Temple and Lehmann bounds for a linear potential with an exponential centre in the p wave

In the continuum in three dimensions, H = −∇² + V(r) (ħ = 1, mass ½), with V(r) = r − 2e^(−r). Bound the lowest level E with ℓ = 1, using N-term polynomials in r times r² e^(−1.25r) or in r² times r² e^(−0.25r²) as reduced radial functions. Errors are relative to the kinetic energy.

Bounds are rounded outwards (lower ones down, upper ones up), and Temple's parameter ρ is rounded down. Errors and the gap come from the printed numbers.

Temple's bound, E ≥ ⟨H⟩ − σ²/(ρ − ⟨H⟩) with σ² = ⟨H²⟩ − ⟨H⟩², follows from (H − E)(H − ρ) ≥ 0. It needs a ρ above ⟨H⟩ and no higher than the rest of this sector's spectrum. Interval arithmetic shows V + 2/r² ≥ 6.8433 + 0.08145216/sinh²(0.24r) − 6.32390976 sech²(0.24r). That Pöschl–Teller potential, a constant plus α²s(s − 1)/sinh²(αr) − α²b(b + 1) sech²(αr) with α = 0.24, s = 1.79 and b = 9.99, adds −α²(b − s − 2n)² to that constant for n nodes. It therefore has its second level at 6.8433 − (0.24·6.2)² ≈ 4.629, so take ρ = 4.62. For reference, node counting gives 3.0643234 < E < 3.0643235, with a kinetic energy near 1.30. The tables give the N-term Ritz upper bound, that state's variance and Temple bound, and Lehmann's lower bound. Brackets give errors from the middle of the node count's interval.

For u = r² e^(−1.25r), Hu/u = 5/r − 1.5625 + r − 2e^(−r). ⟨1/r⟩ = 5/8 = 0.625, ⟨r⟩ = 2 and ⟨e^(−r)⟩ = 3125/16807 ≈ 0.185934, so ⟨H⟩ ≈ 3.19063. The square is 25/r² − 15.625/r + 12.44140625 − 3.125r + r² − 20e^(−r)/r + 6.25e^(−r) − 4r e^(−r) + 4e^(−2r), so ⟨H²⟩ ≈ 13.02083 − 9.76563 + 12.44141 − 6.25000 + 4.80000 − 3.25385 + 1.16209 − 1.06248 + 0.21169 ≈ 11.30406 and σ² ≈ 1.1239. Temple subtracts 1.1239/1.4294 ≈ 0.7863.
With u normalized and ru added, the matrices of 1, H and H² are S ≈ [[1, 2], [2, 4.8]], H ≈ [[3.19063, 6.14376], [6.14376, 16.0293]] and G ≈ [[11.3041, 18.4458], [18.4458, 55.9582]]. From the unrounded entries, Ritz's equation is λ² − 8.46162λ + 16.7473 ≈ 0. Lehmann's bound, the best Temple bound in the span, is the root below ρ of det(G − ρH − λ(H − ρS)), here λ² − 18.1712λ + 45.6762 ≈ 0.
N | Ritz | its σ² | its Temple bound | Lehmann
1 | 3.20 (10%) | 1.124 | 2.40 (51%) | 2.40 (51%)
2 | 3.158 (7.2%) | 0.541 | 2.78 (22%) | 3.013 (3.9%)
3 | 3.0718 (0.58%) | 0.0373 | 3.047 (1.3%) | 3.0550 (0.72%)
4 | 3.0675 (0.24%) | 0.0632 | 3.026 (2.9%) | 3.0560 (0.64%)
6 | 3.064448 (0.0096%) | 0.000946 | 3.06383 (0.038%) | 3.06399 (0.026%)
8 | 3.064347 (0.0018%) | 0.000600 | 3.06396 (0.028%) | 3.06419 (0.010%)
At N = 8 (0.3 s), the Ritz state's innermost 1% of probability carries 69% of σ², and its outermost 1% carries 15%. The node count's ρ = 4.69 would take Lehmann's bound to 3.064285 (0.0030%).

For u = r² e^(−0.25r²), Hu/u = 2.5 + r − 0.25r² − 2e^(−r). ⟨r⟩ = 8√2/(3√π) ≈ 2.12769216, ⟨r²⟩ = 5 and ⟨e^(−r)⟩ ≈ 0.148086157, so ⟨H⟩ ≈ 3.08151985. The square is 6.25 + 5r − 0.25r² − 0.5r³ + 0.0625r⁴ − 10e^(−r) − 4r e^(−r) + r²e^(−r) + 4e^(−2r), so ⟨H²⟩ ≈ 6.250000 + 10.638461 − 1.250000 − 6.383076 + 2.187500 − 1.480862 − 1.013135 + 0.487147 + 0.126467 ≈ 9.562502 and σ² ≈ 0.066737. Temple subtracts 0.066737/1.5385 ≈ 0.04338.
Adding r²u gives S ≈ [[1, 5], [5, 35]], H ≈ [[3.08152, 15.5419], [15.5419, 126.124]] and G ≈ [[9.5625, 48.878], [48.878, 479.397]]. From the unrounded entries, Ritz's equation is λ² − 7.85589λ + 14.7105 ≈ 0. Lehmann's is λ² − 8.91816λ + 17.8649 ≈ 0.
N | Ritz | its σ² | its Temple bound | Lehmann
1 | 3.082 (1.4%) | 0.0667 | 3.038 (2.0%) | 3.038 (2.0%)
2 | 3.081 (1.3%) | 0.0648 | 3.038 (2.0%) | 3.038 (2.0%)
3 | 3.0669 (0.20%) | 0.0185 | 3.0549 (0.72%) | 3.0581 (0.48%)
4 | 3.0657 (0.11%) | 0.0119 | 3.0580 (0.49%) | 3.0586 (0.44%)
6 | 3.06460 (0.021%) | 0.00367 | 3.0622 (0.16%) | 3.0623 (0.16%)
8 | 3.064404 (0.0062%) | 0.00149 | 3.06344 (0.068%) | 3.06348 (0.065%)
At N = 8 (2.0 s), the Ritz state's innermost 1% of probability carries 49% of σ², and its outermost 1% carries 9%.

With ρ = 4.62, the tables give at best 3.06419 ≤ E ≤ 3.064347, a gap of 0.012%.